Effective mass along ∇z from the ground state's density, in a base-centred orthorhombic lattice with space group Ccc2

In the infinite continuum, H = −∇² + (∇²√ρ)/√ρ has ground state √ρ, where

ρ = 1 − 0.35 C₁ + 0.8 C₂ − 0.2 C₃
C₁ = cos x cos y
C₂ = sin x sin y sin z
C₃ = sin 2z

The coordinates are the phases of the reciprocal basis vectors, in which ∇² = ∂x² + 1.5∂y² + 2∂z². For small k along ∇z the lowest band is φ|k|². Bound φ = m/m*, which is also a mean-field condensate's superfluid fraction at this density.

Bounds are rounded outwards (lower ones down, upper ones up). Percentages come from the printed numbers.

For periodic u, the state √ρ exp(iκ(z + u)) has energy κ²J, where J = ⟨ρ|∇(z + u)|²⟩ is a mean over the cell. The best u is exact to order κ², so φ = min J/2. Subdividing the cell proves 0.11 ≤ ρ ≤ 1.89, so φ ≥ 0.11. By Cauchy–Schwarz, any conserved current also gives a lower bound. A uniform one gives φ ≥ 1/⟨1/ρ⟩ ≥ 0.82, and straight streamlines (Leggett) the mean of each line's harmonic mean, φ ≥ 0.87. At fixed z, ρ averages to 1 − 0.2 sin 2z, so the best u(z) gives the harmonic mean of that, φ ≤ 0.980.

Any u has a residual r = ∇·ρ∇(z + u), and correcting it would lower J by exactly ⟨r (−∇·ρ∇)⁻¹ r⟩. Replacing ρ there by its extremes puts the minimum between J − R/0.11 and J − R/1.89, where R = ⟨r (−∇²)⁻¹ r⟩. These eleven waves are needed, with −∇²f = tf:

wave | t | mean square
f₁ = sin x sin y cos z | 4.5 | 1/8
f₂ = cos 2z | 8 | 1/2
f₃ = sin x sin y sin z | 4.5 | 1/8
f₄ = sin 2z | 8 | 1/2
f₅ = cos x cos y cos 2z | 10.5 | 1/8
f₆ = sin 2x sin 2y cos z | 12 | 1/8
f₇ = cos 2x sin 2z | 12 | 1/4
f₈ = cos 2y sin 2z | 14 | 1/4
f₉ = cos 2x cos 2y sin 2z | 18 | 1/8
f₁₀ = sin x sin y sin 3z | 20.5 | 1/8
f₁₁ = sin 4z | 32 | 1/2

∇z·∇C₁ = 0, ∇z·∇C₂ = 2 f₁ and ∇z·∇C₃ = 4 f₂. So u = 0 has r = 1.6 f₁ − 0.8 f₂ and R = 1.6²×(1/8)/4.5 + 0.8²×(1/2)/8 ≈ 0.11111, giving 0.494 ≤ φ ≤ 0.971, which gains nothing from below. Next vary u in f₁ and f₂.

−∇·(C₁∇f₁) = (7/4) f₆
−∇·(C₂∇f₁) = (1/2) f₄ − (3/4) f₇ − (7/8) f₈ + (9/8) f₉
−∇·(C₃∇f₁) = (1/4) f₃ + (17/4) f₁₀
−∇·(C₁∇f₂) = 8 f₅
−∇·(C₂∇f₂) = −2 f₃ + 6 f₁₀
−∇·(C₃∇f₂) = 8 f₁₁

With coefficients c₁ and c₂, J = 2 − 0.4 c₁ + 0.8 c₂ + 0.5625 c₁² + 4 c₂². Near its minimum, u = 0.36 f₁ − 0.1 f₂ has J ≈ 1.8889 and
r = −0.02 f₁ − 0.142 f₃ − 0.144 f₄ − 0.28 f₅ + 0.2205 f₆ + 0.216 f₇ + 0.252 f₈ − 0.324 f₉ + 0.786 f₁₀ − 0.16 f₁₁.
Then R ≈ 0.0103 (its largest parts being 37% from f₁₀, 13% from f₄ and 11% from f₈), so 0.897 ≤ φ ≤ 0.942. The best u has the symmetry of ∇z·∇ρ, and all such waves up to a cutoff give:

symmetrized waves in u | J/2 ≤ | φ ≥ | φ ≤ | width/(1 − φ) | time
7 with t ≤ 8 | 0.944 | 0.904 | 0.942 | 61% | 1 ms
17 with t ≤ 12.5 | 0.943 | 0.912 | 0.941 | 46% | 1 ms
40 with t ≤ 24.5 | 0.9388 | 0.9318 | 0.9384 | 11% | 1 ms
93 with t ≤ 44 | 0.9379 | 0.9362 | 0.9378 | 2.6% | 2 ms
208 with t ≤ 76.5 | 0.93764 | 0.93730 | 0.93762 | 0.51% | 5 ms
466 with t ≤ 132 | 0.937576 | 0.937534 | 0.937574 | 0.064% | 14 ms

So 1.066582 ≤ m*/m ≤ 1.066628. Second order in ρ − 1 gives 1 − 0.11111/2, which is provably too high, by about 11% of 1 − φ. Along ∇x, φ lies in [0.9676, 0.9677], so that direction is lighter. Along ∇y, φ lies in [0.9513, 0.9514], so that direction is lighter.

Changing the modulation gives:

ρ | second order | certified φ
1 − 0.175 C₁ + 0.4 C₂ − 0.1 C₃ | 0.9861 | [0.9857, 0.9858]
1 + 0.8 C₂ − 0.2 C₃ | 0.9444 | [0.9385, 0.9386]
1 − 0.35 C₁ − 0.2 C₃ | 0.9800 | [0.9792, 0.9793]
1 − 0.35 C₁ + 0.8 C₂ | 0.9644 | [0.9616, 0.9617]